Completing the square for an octic potential in three dimensions

(a) A particle in three dimensions has H = −∇² + V with V = r⁸/4 + r⁴ + r²/2 (ħ²/2m = 1). E₀ is its lowest energy with angular momentum ℓ = 1. Bound E₀ from below by factorizing H, and from above by a trial state.
(b) As in (a), with V = r⁸/4 + r⁴ + 2r².
(c) As in (a), with V = r⁸/4 + r⁴ + 9r².

Bounds are rounded outwards (lower ones down, upper ones up). Gaps, and the percentages by which bounds miss, come from the rounded numbers as printed.

(a) Writing ψ = rYf(r), with Y a spherical harmonic, makes f a radial function in 5 dimensions, with ∇²f = f″ + 4f′/r and weight r⁴.

For real W(r), integrating ‖f′ + Wf‖² by parts gives H = A†A + U, with A = d/dr + W and U = V + div W − W², where div W = W′ + 4W/r (it is enough to treat f that vanish near r = 0). As A†A ≥ 0, E₀ ≥ inf U, and a number lies under U if the difference can be written with no negative term.

With W = ar, U = r⁸/4 + r⁴ + (1/2 − a²)r² + 5a, and inf U is largest near a = 2.12. For W = 2r,
  div W = 10 and W² = 4r²
  U = r⁸/4 + r⁴ − 7r²/2 + 10
  U − 23/3 = r⁸/4 + r⁴ − 7r²/2 + 7/3 = (r² − 1)²(r⁴/4 + r²/2 + 1) + (3/4)(r² − 4/3)² ≥ 0
so E₀ ≥ 23/3 > 7.66.

Upper bound. The mean energy of any trial state is at least E₀. The state f = e^(−ar²/2) has ⟨rⁿ⁺²⟩/⟨rⁿ⟩ = (n + 5)/(2a), and kinetic energy 5a/2. So ⟨H⟩ = 5a/2 + 3465/(64a⁴) + 35/(4a²) + 5/(4a), which has a minimum near a = 2.72, and a = 3 gives E₀ ≤ 15/2 + 385/576 + 35/36 + 5/12 = 1835/192 < 9.56.

A more flexible state does better. Take f = (1 + 3r²/2)φ with φ = e^(−15r²/8), so that f′/φ = −45r³/8 − 3r/4. Averaging over the normalized φ², ⟨rⁿ⁺²⟩/⟨rⁿ⟩ = 2(n + 5)/15, so ⟨r²⟩ = 2/3, ⟨r⁴⟩ = 28/45, ⟨r⁶⟩ = 56/75, ⟨r⁸⟩ = 1232/1125, ⟨r¹⁰⟩ = 32032/16875 and ⟨r¹²⟩ = 64064/16875. Then
  norm = ⟨9r⁴/4 + 3r² + 1⟩ = 7/5 + 2 + 1 = 22/5
  kinetic = ⟨2025r⁶/64 + 135r⁴/16 + 9r²/16⟩ = 189/8 + 21/4 + 3/8 = 117/4
  potential = ⟨9r¹²/16 + 3r¹⁰/4 + 5r⁸/2 + 33r⁶/8 + 5r⁴/2 + r²/2⟩ = 4004/1875 + 8008/5625 + 616/225 + 77/25 + 14/9 + 1/3 = 12674/1125
and E₀ ≤ (117/4 + 12674/1125)/(22/5) < 9.21.

So 7.66 ≤ E₀ ≤ 9.21, a gap of 17% of the height above the bottom of the well. Numerically (uncertified) E₀ ≈ 9.148. On the same scale the lower bound misses it by 16%, and the upper bounds 9.56 and 9.21 by 4.5% and 0.68%. In the numerical state, ⟨A†A⟩ makes up 31% of E₀ − 23/3 and ⟨U − 23/3⟩ the other 69%.

(b) With W = ar, U = r⁸/4 + r⁴ + (2 − a²)r² + 5a, and inf U is largest near a = 2.32. For W = 5r/2,
  div W = 25/2 and W² = 25r²/4
  U = r⁸/4 + r⁴ − 17r²/4 + 25/2
  U − 37/4 = r⁸/4 + r⁴ − 17r²/4 + 13/4 = (r² − 1)²(r⁴/4 + r²/2 + 3/16) + (25/16)(r² − 7/5)² ≥ 0
so E₀ ≥ 37/4 = 9.25.

Upper bound. The state f = e^(−ar²/2) has ⟨rⁿ⁺²⟩/⟨rⁿ⟩ = (n + 5)/(2a), and kinetic energy 5a/2. So ⟨H⟩ = 5a/2 + 3465/(64a⁴) + 35/(4a²) + 5/a, which has a minimum near a = 2.86, and a = 3 gives E₀ ≤ 15/2 + 385/576 + 35/36 + 5/3 = 2075/192 < 10.808.

A more flexible state does better. Take f = (1 + 5r²/4)φ with φ = e^(−15r²/8), so that f′/φ = −75r³/16 − 5r/4. Averaging over the normalized φ², ⟨rⁿ⁺²⟩/⟨rⁿ⟩ = 2(n + 5)/15, so ⟨r²⟩ = 2/3, ⟨r⁴⟩ = 28/45, ⟨r⁶⟩ = 56/75, ⟨r⁸⟩ = 1232/1125, ⟨r¹⁰⟩ = 32032/16875 and ⟨r¹²⟩ = 64064/16875. Then
  norm = ⟨25r⁴/16 + 5r²/2 + 1⟩ = 35/36 + 5/3 + 1 = 131/36
  kinetic = ⟨5625r⁶/256 + 375r⁴/32 + 25r²/16⟩ = 525/32 + 175/24 + 25/24 = 2375/96
  potential = ⟨25r¹²/64 + 5r¹⁰/8 + 29r⁸/16 + 45r⁶/8 + 6r⁴ + 2r²⟩ = 1001/675 + 4004/3375 + 2233/1125 + 21/5 + 56/15 + 4/3 = 15661/1125
and E₀ ≤ (2375/96 + 15661/1125)/(131/36) < 10.625.

So 9.250 ≤ E₀ ≤ 10.625, a gap of 13% of the height above the bottom of the well. Numerically (uncertified) E₀ ≈ 10.5768. On the same scale the lower bound misses it by 13%, and the upper bounds 10.808 and 10.625 by 2.2% and 0.46%. In the numerical state, ⟨A†A⟩ makes up 13% of E₀ − 37/4 and ⟨U − 37/4⟩ the other 87%.

(c) With W = ar, U = r⁸/4 + r⁴ + (9 − a²)r² + 5a, and inf U is largest near a = 3.31. For W = 10r/3,
  div W = 50/3 and W² = 100r²/9
  U = r⁸/4 + r⁴ − 19r²/9 + 50/3
  U − 393/25 = r⁸/4 + r⁴ − 19r²/9 + 71/75 = (r² − 4/5)²(r⁴/4 + 2r²/5 + 1331/900) + (1/900)(r² − 2/5)² ≥ 0
so E₀ ≥ 393/25 = 15.72.

Upper bound. The state f = e^(−ar²/2) has ⟨rⁿ⁺²⟩/⟨rⁿ⟩ = (n + 5)/(2a), and kinetic energy 5a/2. So ⟨H⟩ = 5a/2 + 3465/(64a⁴) + 35/(4a²) + 45/(2a), which has a minimum near a = 3.58, and a = 7/2 gives E₀ ≤ 35/4 + 495/1372 + 5/7 + 45/7 = 5575/343 < 16.254.

A more flexible state does better. Take f = (1 + 9r²/10)φ with φ = e^(−9r²/4), so that f′/φ = −81r³/20 − 27r/10. Averaging over the normalized φ², ⟨rⁿ⁺²⟩/⟨rⁿ⟩ = (n + 5)/9, so ⟨r²⟩ = 5/9, ⟨r⁴⟩ = 35/81, ⟨r⁶⟩ = 35/81, ⟨r⁸⟩ = 385/729, ⟨r¹⁰⟩ = 5005/6561 and ⟨r¹²⟩ = 25025/19683. Then
  norm = ⟨81r⁴/100 + 9r²/5 + 1⟩ = 7/20 + 1 + 1 = 47/20
  kinetic = ⟨6561r⁶/400 + 2187r⁴/100 + 729r²/100⟩ = 567/80 + 189/20 + 81/20 = 1647/80
  potential = ⟨81r¹²/400 + 9r¹⁰/20 + 53r⁸/50 + 909r⁶/100 + 86r⁴/5 + 9r²⟩ = 1001/3888 + 1001/2916 + 4081/7290 + 707/180 + 602/81 + 5 = 340597/19440
and E₀ ≤ (1647/80 + 340597/19440)/(47/20) < 16.217.

So 15.720 ≤ E₀ ≤ 16.217, a gap of 3.1% of the height above the bottom of the well. Numerically (uncertified) E₀ ≈ 16.2054. On the same scale the lower bound misses it by 3.0%, and the upper bounds 16.254 and 16.217 by 0.30% and 0.072%. In the numerical state, ⟨A†A⟩ makes up 13% of E₀ − 393/25 and ⟨U − 393/25⟩ the other 87%.